Cutting planes from counting electrons and coupling spins: 6 electrons in 6 orbitals of diazomethane with its C–H4 and C–H5 bonds stretched to 1.20 Å

Diazomethane (CH₂N₂, SMILES C=[N+]=[N-], with its heavy atoms numbered from the left), with its C–H4 and C–H5 bonds stretched from 1.07 to 1.20 Å. Bond lengths in Å: C–N2 1.25; N2–N3 1.13. We keep 6 electrons in 6 delocalized RHF/cc-pVDZ orbitals, named by their main parts, and freeze the other 16. Filled in the mean field: 1 = σ(C–H4) + σ(C–H5), 2 = σ(C–H4) − σ(C–H5), 3 = π(C–N2). Empty: 4 = π*(C–N2–N3), 5 = σ*(C–H4) + σ*(C–H5), 6 = σ*(C–H4) − σ*(C–H5).

H = Σ h_pq E_pq + ½ Σ (pq|rs)(E_pq E_rs − δ_qr E_ps), where E_pq = a_p†a_q + b_p†b_q, and a and b annihilate up and down electrons. Our bounds are for this finite model, defined by these rounded integrals, with h_pq = h_qp, (pq|rs) = (qp|rs) = (rs|pq) and all others zero. All energies are in millihartree.
h11 = −2962, h22 = −2682, h33 = −2504, h44 = −1827, h55 = −2087, h66 = −2072, h15 = −362, h26 = −334, h34 = −318
(11|11) = 564, (11|22) = 502, (11|33) = 401, (11|44) = 340, (11|55) = 519, (11|66) = 502, (22|22) = 493, (22|33) = 388, (22|44) = 331, (22|55) = 473, (22|66) = 497, (33|33) = 498, (33|44) = 454, (33|55) = 369, (33|66) = 416, (44|44) = 504, (44|55) = 315, (44|66) = 354, (55|55) = 514, (55|66) = 488, (66|66) = 540
(12|12) = 142, (13|13) = 34, (14|14) = 27, (15|15) = 109, (16|16) = 49, (23|23) = 12, (24|24) = 7, (25|25) = 74, (26|26) = 111, (34|34) = 121, (35|35) = 19, (36|36) = 11, (45|45) = 17, (46|46) = 7, (56|56) = 118
(11|15) = 88, (11|26) = 47, (11|34) = 101, (22|15) = 36, (22|26) = 41, (22|34) = 74, (33|15) = 82, (33|26) = 96, (33|34) = 5, (44|15) = 67, (44|26) = 78, (44|34) = −62, (55|15) = 55, (55|26) = 13, (55|34) = 90, (66|15) = 52, (66|26) = 68, (66|34) = 80
(12|16) = −17, (12|25) = −61, (12|56) = 116, (13|14) = 29, (13|35) = 22, (13|45) = 22, (14|35) = 20, (14|45) = 20, (15|26) = 83, (15|34) = 40, (16|25) = 52, (16|56) = −32, (23|24) = 8, (23|36) = 9, (23|46) = 7, (24|36) = 7, (24|46) = 5, (25|56) = −70, (26|34) = 23, (35|45) = 18, (36|46) = 8

How far can a lower bound on the energy E of the lowest singlet be raised by linear inequalities that can be derived by hand, with no new matrix conditions? The variational 2-RDM (two-electron reduced density matrix) lower bound, or bootstrap, is a semidefinite program. Its unknowns are the one- and two-body moments (expectation values), and it minimizes ⟨H⟩ under conditions that the true state meets. The moments that it finds, the minimizer, need not be those of any state. They can be taken real, and averaged over spin rotations and the changes of orbitals' signs that leave H unchanged. We start with the sum rules ⟨N⟩ = 6, ⟨E_pq N⟩ = 6⟨E_pq⟩ and ⟨S²⟩ = 0, and with ⟨O†O⟩ ≥ 0 for every O that removes two electrons (the P condition), adds two (Q) or moves one (G). At each step we try several further conditions, and keep the cheapest that gains at least half as much as the best.

For orbital 1, say, α1 = a1†a1, β1 = b1†b1, α1′ = 1 − α1, n1 = E11, m1 = 2 − n1, S1 is its spin, and z1, s1 and d1 project on zero, single and double occupation. A configuration lists the number of electrons in each orbital. The upper bound comes from a truncated configuration-interaction (CI) trial state, here multireference CISD (up to two electrons moved from 222000 or 220200), at −10007.578. Its main configurations, with their weights rounded down, are 222000 95.8%, 220200 1.6%, 112011 0.85%, 202002 0.45%, 022020 0.40%, 202020 0.31%. We build several such states with the help of full CI, which is affordable here, and pick one with a small error. Full CI also guides the search, by showing how much is left to gain. Numbers are computed in floating point unless they are called proved. Proved bounds are rounded outwards. Unproved energies and gains can be off by 1 in their last digit, as we round them so that they add up. Working uses the printed numbers, an expectation value given without working uses the unrounded moments, and a 0 may be a small number rounded.

Step 1. P, Q and G give −10012.540, which leaves a gap of 4.962. We show a few of the moments, rounded, in units of 10⁻⁴. We mostly pick ones that differ a lot from the trial state's, or that a test below depends on.
moment | meaning | trial state | minimizer
z2 | orbital 2 empty | 79 | 110
z3 | π(C–N2) empty | 170 | 191
n4n5 | electrons in π*(C–N2–N3) times electrons in orbital 5 | 35 | 146
S2·S3 | spin correlation of orbital 2 and π(C–N2) | −5 | 20
S2·S6 | spin correlation of orbital 2 and orbital 6 | −19 | −17
E62² | a pair from orbital 2 to orbital 6 | −1350 | −1655
E41E53 | electrons from orbital 1 to π*(C–N2–N3) and from π(C–N2) to orbital 5 | −368 | −717
Against the trial state, the minimizer changes the terms of H that move no electrons by +6.40. Among the others, it saves most on moving a pair from orbital 2 to orbital 6 (−3.39), then two electrons from orbital 1 and π(C–N2) to π*(C–N2–N3) and orbital 5 (−3.17), then a pair from orbital 1 to orbital 5 (−1.32).
With K = n4 + n5 + n6 electrons excited, ⟨K(K − 1)⟩/⟨K⟩ would be 1 for double excitations alone. It is 1.03 in the trial state and 1.51 in the minimizer, whose excitations come in larger bunches.

To find the numbered tests, we scan thousands of simple inequalities at the minimizer, and pick a few that it breaks, favouring short ones with a large estimated gain. For contrast, we sometimes add one that it meets.

(1) W = 2 S1·S2 + S2·S6 vanishes unless orbital 2 has an unpaired electron. If only orbital 1 has one too, W ≥ −3/2, and if only 6 has, W ≥ −¾. If both have, W is ¾ in the quartet and −¾ ± ½√3 in the doublets. So, rounding down, W ≥ −(13/8) s2.
⟨(13/8) s2 + 2 S1·S2 + S2·S6⟩ = (13/8)(36) + 2(−45) + (−17) = −48.5, which is impossible. The trial state gives 12. Mixing in 48.5/60.5 ≈ 80% of the trial state would repair it, so alone it can close at most that much of the gap.

(2) Let T = S1 + S2 + S3, the spin of orbitals 1, 2 and 3, and X = s1 − s2 − s3. If just 1 is singly occupied, X = 1 and a spin is left over, so T² ≥ ¾. Otherwise X ≤ 0. So T² ≥ ¾X.
⟨T² − ¾X⟩ = ⟨(3/2) s2 + (3/2) s3 + 2 S1·S2 + 2 S1·S3 + 2 S2·S3⟩ = (3/2)(36) + (3/2)(36) + 2(−45) + 2(−42) + 2(20) = −26, which is impossible. The trial state gives 28. So alone it can close at most 26/54 ≈ 48% of the gap.

A triangle inequality says that the probabilities of an occupation pattern on three spin orbitals and of its opposite have a nonnegative sum.
A condition's cost is its number of Lagrange multipliers: one for an equation or inequality, and r(r + 1)/2 for each spin block with r rows, which makes 2034 for P, Q and G. Its gain is the rise in the bound when we add it and solve again.
condition | cost | gain
(1) alone | 1 | 0.298
(2) alone | 1 | 0.094
(1) and (2) | 2 | 0.298
(2) for every choice of orbitals | 60 | 0.094
(1) for every choice of orbitals | 120 | 0.399
all triangle inequalities | 440 | 0.456
We keep (1) alone, and the gap falls to 4.664.

Step 2.
moment | meaning | trial state | minimizer
d6 | orbital 6 doubly occupied | 53 | 89
m1n4 | holes in orbital 1 times electrons in π*(C–N2–N3) | 39 | 145
n4n5 | electrons in π*(C–N2–N3) times electrons in orbital 5 | 35 | 123
S5·S6 | spin correlation of orbital 5 and orbital 6 | −62 | −58
E41E53 | electrons from orbital 1 to π*(C–N2–N3) and from π(C–N2) to orbital 5 | −368 | −641
⟨K(K − 1)⟩/⟨K⟩ is 1.48, against 1.03 in the trial state.

(3) The spin of orbital 5 can couple to orbital 6 only while that holds one electron, and S5·S6 is −¾ in a singlet and ¼ in a triplet. So S5·S6 ≥ −¾ s6.
⟨¾ s6 + S5·S6⟩ = ¾(59) + (−58) = −13.75, which is impossible. The trial state gives 9.4. So alone it can close at most 13.75/23.15 ≈ 59% of the gap.

(4) X = α1′ + α3′ − α4 takes integer values, so X(X − 1) ≥ 0.
⟨½X(X − 1)⟩ = ⟨α4 + α1′α3′ − α1′α4 − α3′α4⟩ = 207 + 14 − 33 − 202 = −14, which is impossible. The trial state gives 1.4.

condition | cost | gain
(3) alone | 1 | 0.049
(4) alone | 1 | 0.164
(3) and (4) | 2 | 0.182
(4) for every choice of orbitals | 20 | 0.164
(3) for every choice of orbitals | 30 | 0.063
(2) for every choice of orbitals | 60 | 0.007
all triangle inequalities | 440 | 0.212
We keep (4) alone, and the gap falls to 4.500.

Step 3.
moment | meaning | trial state | minimizer
d4 | π*(C–N2–N3) doubly occupied | 170 | 192
d6 | orbital 6 doubly occupied | 53 | 98
m3n6 | holes in π(C–N2) times electrons in orbital 6 | 16 | 107
S2·S4 | spin correlation of orbital 2 and π*(C–N2–N3) | 1 | −11
E62² | a pair from orbital 2 to orbital 6 | −1350 | −1608
⟨K(K − 1)⟩/⟨K⟩ is 1.49, against 1.03 in the trial state.

(5) The spin of π*(C–N2–N3) can't pair fully with orbitals 2 and 5 at once. They have spin j ≤ 1, and its product with a spin ½ is at least −(j + 1)/2. So S4·(S2 + S5) ≥ −s4.
⟨s4 + S2·S4 + S4·S5⟩ = 31 + (−11) + (−30) = −10, which is impossible. The trial state gives 20.6. So alone it can close at most 10/30.6 ≈ 33% of the gap.

(6) The spin of orbital 5 can couple to π*(C–N2–N3) only while that holds one electron. So S4·S5 ≥ −¾ s4.
⟨¾ s4 + S4·S5⟩ = ¾(31) + (−30) = −6.75, which is impossible. The trial state gives 9.9. So alone it can close at most 6.75/16.65 ≈ 41% of the gap.

(7) W = S5·S6 − S1·S6 vanishes unless orbital 6 has an unpaired electron. If only orbital 5 has one too, W ≥ −¾, and if only 1 has, W ≥ −¼. If both have, W is 0 in the quartet and ±½√3 in the doublets. So, rounding down, W ≥ −⅞ s6.
⟨⅞ s6 + S5·S6 − S1·S6⟩ = ⅞(51) + (−49) − 16 ≈ −20.4, which is impossible. The trial state gives 8. So alone it can close at most 20.4/28.4 ≈ 72% of the gap.

(8) An orbital that is empty or doubly occupied acts as a spin ½ (Anderson's pseudospin), which adding a pair flips. W = ¼[(n1 − 1)(n2 − 1) + (E12² + E21²)] is a product of the pseudospins of orbitals 1 and 2. It is ¼ or −¾ if neither is singly occupied, and otherwise 0. So W ≤ ¼(1 − s1).
⟨¼(1 − s1) − W⟩ = ⟨¼ m2 + ½ z1 − ¼ m1m2 − ½ E21²⟩ = ¼(270) + ½(82) − ¼(131) − ½(141) = 5.25, so it holds. The trial state gives 12.

condition | cost | gain
(5) alone | 1 | 0.015
(6) alone | 1 | 0.013
(7) alone | 1 | 0.037
(5), (6) and (7) | 3 | 0.038
(6) for every choice of orbitals | 30 | 0.026
(8) for every choice of orbitals | 30 | 0.000
(3) for every choice of orbitals | 30 | 0.026
(5) for every choice of orbitals | 60 | 0.029
(7) for every choice of orbitals | 120 | 0.078
all triangle inequalities | 440 | 0.048
We keep (7) for every choice of orbitals, and the gap falls to 4.422.

In one more step we solve with 4 conditions, but the one that we would keep narrows the gap by under 1%. We stop without it.

Erdahl's T1 condition is ⟨O†O + OO†⟩ ≥ 0 for any sum O of products of three annihilators. The three-body terms cancel. T2 is like T1, but for products of a creator followed by two annihilators. T2′ extends T2 by letting each of its two squares add its own single annihilators, on any of the same orbitals, to O.
These three additions cost 122, and close 11% of the gap. Leaving out each addition in turn would lose 0.002, 0.145 and 0.078. For comparison, P, Q and G would leave 1.138 with all of T1 at a cost of 2695, or 0.642 with all of T2′ at a cost of 30201. On top of all of T2′, our inequalities would add next to nothing.

For the conditions that we kept, the Lagrange multipliers write H as a constant plus terms with nonnegative expectation values (a sum-of-squares certificate, too long to print). Rounding them and the trial state, checking in exact arithmetic and rounding the result outwards proves −10012.001 ≤ E ≤ −10007.577.
Evaluating the certificate in the trial state shows where the remaining gap is, rounded so as to add up: 0.349 in P, 0.589 in Q, 3.276 in G, 0.024 in (1), 0.029 in (4) and 0.155 in (7) for every choice of orbitals. Full CI gives −10008.163, so 0.585 of the gap is the trial state's own error.